An electron in a layer with image forces and an electric field: local-energy bounds

In effective atomic units, H = −½ d²/dz² − 0.25/z + z acts in the 1D continuum region 0 < z < 3, with ψ = 0 on both walls. The 1/z term is the attraction to an image charge. The electric force is 1, towards the left wall. Bound E, the lowest level, from both sides.

Bounds, including intermediate ones, are rounded outwards (lower ones down, upper ones up). Gaps and shortfalls come from the printed numbers.

The term z is at least 0. Removing the wall at z = 3 lowers every level, to the Coulomb level n = 1, so E ≥ −0.25²/(2·1²) = −0.03125. A share 0.24 of the kinetic energy holds −0.25/z above its level n = 1, −0.03125/0.24. The other 0.76 sees the empty cavity, whose lowest level exceeds 0.5483, so E ≥ 0.76·0.5483 − 0.03125/0.24 ≥ 0.2864. The tangent 0.25/z ≤ (3/32)/z² + 1/6 turns the empty cavity's Bessel order 1/2 into 1/4. That function's first positive zero exceeds 2.78, so E ≥ 2.78²/18 − 1/6 ≥ 0.2626.

Put z = 3x and write ψ = f(x). On 0 < x < 1,
  Hf = [−2x f″ − (3 − 108x²)f]/(36x).
The boundary conditions are f(0) = 0 and f(1) = 0. If f > 0 inside, E lies between the extremes of the local energy e = Hf/f (Barta). For e to stay finite, f needs f″(0) = −(3/2)f′(0) and f″(1) = 0.

For f = a₀ + a₁x + a₂x² + a₃x³ + a₄x⁴ that means a₀ = 0, 3a₁ + 4a₂ = 0, a₀ + a₁ + a₂ + a₃ + a₄ = 0 and a₂ + 3a₃ + 6a₄ = 0, so f = 4x − 3x² − 3x³ + 2x⁴ = x(1 − x)(4 + x − 2x²). Then e = (15 + 146x + 36x² − 72x³)/(48 + 12x − 24x²), which is least at x = 0 and greatest at x = 1, so 0.3125 ≤ E ≤ 125/36.

Degree 6 allows:
  f = x(1 − x)(4 + x − 14x² + 14x³ − 4x⁴) = 4x − 3x² − 15x³ + 28x⁴ − 18x⁵ + 4x⁶,
  f′ = 4 − 6x − 45x² + 112x³ − 90x⁴ + 24x⁵,
  f″ = −6 − 90x + 336x² − 360x³ + 120x⁴,
  36x·Hf = 189x² − 195x³ + 312x⁴ − 1806x⁵ + 3012x⁶ − 1944x⁷ + 432x⁸,
  e = (63 − 2x + 102x² − 500x³ + 504x⁴ − 144x⁵)/(48 + 12x − 168x² + 168x³ − 48x⁴).
Expand both polynomials in x^j(1 − x)^(5 − j):
j | numerator | denominator | ratio
0 | 63 | 48 | 1.313
1 | 313 | 252 | 1.242
2 | 724 | 360 | 2.011
3 | 424 | 216 | 1.963
4 | 117 | 72 | 1.625
5 | 23 | 12 | 1.917
The denominators are positive, so f has no other zero and e is a weighted mean of the ratios. Rows 1 and 2, rounded outwards, prove 1.242 ≤ E ≤ 2.012. Subdivision sharpens that to 1.307 ≤ E ≤ 1.917, with e least near x = 0.03.

Degree 10 does better:
  f = x(1 − x)(28 + 7x − 122x² + 63x³ + 243x⁴ − 438x⁵ + 325x⁶ − 119x⁷ + 18x⁸) = 28x − 21x² − 129x³ + 185x⁴ + 180x⁵ − 681x⁶ + 763x⁷ − 444x⁸ + 137x⁹ − 18x¹⁰,
  f′ = 28 − 42x − 387x² + 740x³ + 900x⁴ − 4086x⁵ + 5341x⁶ − 3552x⁷ + 1233x⁸ − 180x⁹,
  f″ = −42 − 774x + 2220x² + 3600x³ − 20430x⁴ + 32046x⁵ − 24864x⁶ + 9864x⁷ − 1620x⁸,
  36x·Hf = 1611x² − 1029x³ − 10023x⁴ + 26388x⁵ − 42069x⁶ + 66879x⁷ − 91944x⁸ + 85233x⁹ − 47898x¹⁰ + 14796x¹¹ − 1944x¹²,
  e = (537 + 194x − 3147x² + 5649x³ − 8374x⁴ + 13919x⁵ − 16729x⁶ + 11682x⁷ − 4284x⁸ + 648x⁹)/(336 + 84x − 1464x² + 756x³ + 2916x⁴ − 5256x⁵ + 3900x⁶ − 1428x⁷ + 216x⁸).
Expand both polynomials in x^j(1 − x)^(9 − j):
j | numerator | denominator | ratio
0 | 537 | 336 | 1.5982
1 | 5027 | 3108 | 1.6174
2 | 17737 | 11304 | 1.5691
3 | 34160 | 21084 | 1.6202
4 | 37959 | 23748 | 1.5984
5 | 27881 | 17640 | 1.5806
6 | 14014 | 8844 | 1.5846
7 | 4681 | 2940 | 1.5922
8 | 949 | 600 | 1.5817
9 | 95 | 60 | 1.5833
Rows 2 and 3, rounded outwards, prove 1.5690 ≤ E ≤ 1.6202. Subdivision sharpens that to 1.5832 ≤ E ≤ 1.6027, with e least near x = 0.98.

The next level is Δ ≈ 1.89 higher. Polynomials fitted to flatten e about a numerical solution's energy, checked exactly, give:
degree | lower | upper | gap/Δ | seconds
6 | 1.46 | 1.74 | 0.15 | 0.009
8 | 1.567 | 1.623 | 0.030 | 0.01
10 | 1.5953 | 1.5980 | 0.0014 | 0.01
12 | 1.596596 | 1.596666 | 3.7e-5 | 0.02
15 | 1.59663081 | 1.59663122 | 2.2e-7 | 0.03

At E ≈ 1.5966 the eigenfunction's series begins x − 0.75x² − 4.60x³ + 6.87x⁴ + 4.07x⁵, and f/28 begins x − 0.75x² − 4.61x³ + 6.61x⁴ + 6.43x⁵. The printed f of degree 10 has ⟨z⟩ ≈ 1.108, against 1.110 for the eigenfunction (both uncertified). Its bounds are 0.010 Δ apart, while its mean energy is only 2.7e-6 Δ above E (from unrounded values). The comparison bounds fall short of the best upper bound by 0.86 Δ (free atom), 0.69 Δ (shared kinetic energy) and 0.71 Δ (inverse-square tangent).

Local-energy bounds on the same level with ∂ψ/∂z = −σψ at z = 3:
σ | lower | upper
0 | 1.5616 | 1.5617
0.3 | 1.5674 | 1.5675
3 | 1.5848 | 1.5849
∞ (ψ = 0) | 1.5966 | 1.5967